Lowest level of a dodecomino with free, hard and attractive walls

· A · B ·
· C D E F
· · G H ·
I J K L ·

In the union of these 12 unit squares, a particle has the energy ∫|∇ψ|² + ∮αψ², so that ∂ψ/∂n + αψ = 0 on the boundary. Here α = −1 along the top of A and the left of B; α = ∞ (hard, ψ = 0) along the left of G and the bottom of F; and α = 0 (free, or Neumann) on every other wall. Bound the lowest eigenvalue λ, in the continuum, and decide its sign. How does λ respond to a change of one wall?

Bounds are rounded outwards (lower ones down, upper ones up). Gaps come from the printed numbers.

Along a straight run of squares, the energy per unit probability is at least the lowest level of an interval with the same length and end coefficients.

direction | runs | length | α at the ends | level ≥
along x | A | 1 | 0, 0 | 0
along x | B | 1 | −1, 0 | −1.440
along x | CDEF, IJKL | 4 | 0, 0 | 0
along x | GH | 2 | 0, ∞ | 0.616
along y | AC | 2 | −1, 0 | −1.067
along y | BEHL | 4 | 0, 0 | 0
along y | DGK | 3 | 0, 0 | 0
along y | F | 1 | 0, ∞ | 2.467
along y | I, J | 1 | 0, 0 | 0

No square's two runs are cheaper than B's, so slicing gives λ ≥ −1.44.

From above, try a piecewise bilinear ψ with these corner values:

 · 20 20  1  0  ·
 ·  7  5  1  0  0
 ·  3  0  1  0  0
 0  0  0  0  0  ·
 0  0  0  0  0  ·

Summed over A to L, ∫|∇ψ|² = (1186 + 6 + 160 + 76 + 6 + 0 + 4 + 4 + 0 + 0 + 0 + 0)/6 = 721/3 and ∫ψ² = (6676 + 12 + 586 + 142 + 12 + 0 + 4 + 4 + 0 + 0 + 0 + 0)/36 = 1859/9. The integral of ψ² is 401 where α = −1. So λ ≤ −1446/1859 ≤ −0.7778.

Hersch's method gives each shared edge its own number p, and adds p∫ψ² over that edge to the energy on one side and −p∫ψ² on the other, which changes nothing in total. Each square then separates into intervals with these Robin coefficients at their ends (α at walls), and λ is at least the lowest square's level. The table gives each interval's two coefficients and its ground state, with rounded constants and coordinates measured within the square, and adds up the exact levels, each rounded down.

square | x ends: ground state | y ends: ground state | level ≥
A | (0, 0): 1 | (1.2, −1): sinh(0.970y + 1.1) | −0.941
B | (−1, 0): cosh(1.20(1−x)) | (0.61, 0): cos(0.710(1−y)) | −1.440 + 0.503 = −0.937
C | (0, 1.42): cos(0.971x) | (0, −1.2): cosh(1.37y) | 0.942 − 1.869 = −0.927
D | (−1.42, 0.81): cosh(1.46(1−x) + 0.62) | (2.2, 0): cos(1.11(1−y)) | −2.145 + 1.221 = −0.924
E | (−0.81, 1.75): sinh(0.605(1−x) + 0.36) | (0.26, −0.61): cosh(0.757y + 0.36) | −0.366 − 0.574 = −0.940
F | (−1.75, 0): cosh(1.84(1−x)) | (∞, 0): sin(πy/2) | −3.388 + 2.467 = −0.921
G | (∞, 0.93): sin(2.01x) | (0.67, −2.2): cosh(2.23y + 0.31) | 4.020 − 4.963 = −0.943
H | (−0.93, 0): cosh(1.14(1−x)) | (0.97, −0.26): sin(0.607y + 0.56) | −1.303 + 0.368 = −0.935
I | (0, −0.72): cosh(0.965x) | (0, 0): 1 | −0.931
J | (0.72, −0.93): cosh(0.970x + 0.95) | (0, 0): 1 | −0.942
K | (0.93, −0.53): sinh(0.286x + 0.32) | (0, −0.67): cosh(0.922y) | −0.083 − 0.850 = −0.933
L | (0.53, 0): cos(0.670(1−x)) | (0, −0.97): cosh(1.17y) | 0.448 − 1.380 = −0.932

Hence λ ≥ −0.943, set by G. Subdividing tightens this. Each row below uses the optimal p on its grid for the lower bound, and Rayleigh–Ritz with piecewise biquadratic functions for the upper one. The best trial state's kinetic energy is 1.20. Graded parts grow as 1:3:5:… from both ends.

parts per side | numbers p | functions | lower | upper | gap/kinetic energy | time
1 | 13 | 65 | −0.939 | −0.887 | 4.3% | 7 ms
2 equal | 74 | 227 | −0.930 | −0.898 | 2.7% | 20 ms
4 graded | 340 | 839 | −0.918 | −0.905 | 1.1% | 40 ms
8 graded | 1448 | 3215 | −0.9123 | −0.9074 | 0.41% | 0.1 s
16 graded | 5968 | 12575 | −0.9101 | −0.9081 | 0.17% | 0.6 s

The attraction pulls λ below zero, which the bilinear trial state is the first to prove.

With a single wall changed, the same two methods give these enclosures of λ, for seven of the 16 walls.

wall | α | lower | upper
top of A | −1 → 0 | −0.3595 | −0.3545
left of B | −1 → 0 | −0.9086 | −0.9058
left of G | ∞ → 0 | −0.9284 | −0.9278
bottom of F | ∞ → 0 | −0.9117 | −0.9088
top of F | 0 → ∞ | −0.9101 | −0.9071
left of I | 0 → ∞ | −0.9108 | −0.9079
top of IJ | 0 → ∞ | −0.9108 | −0.9079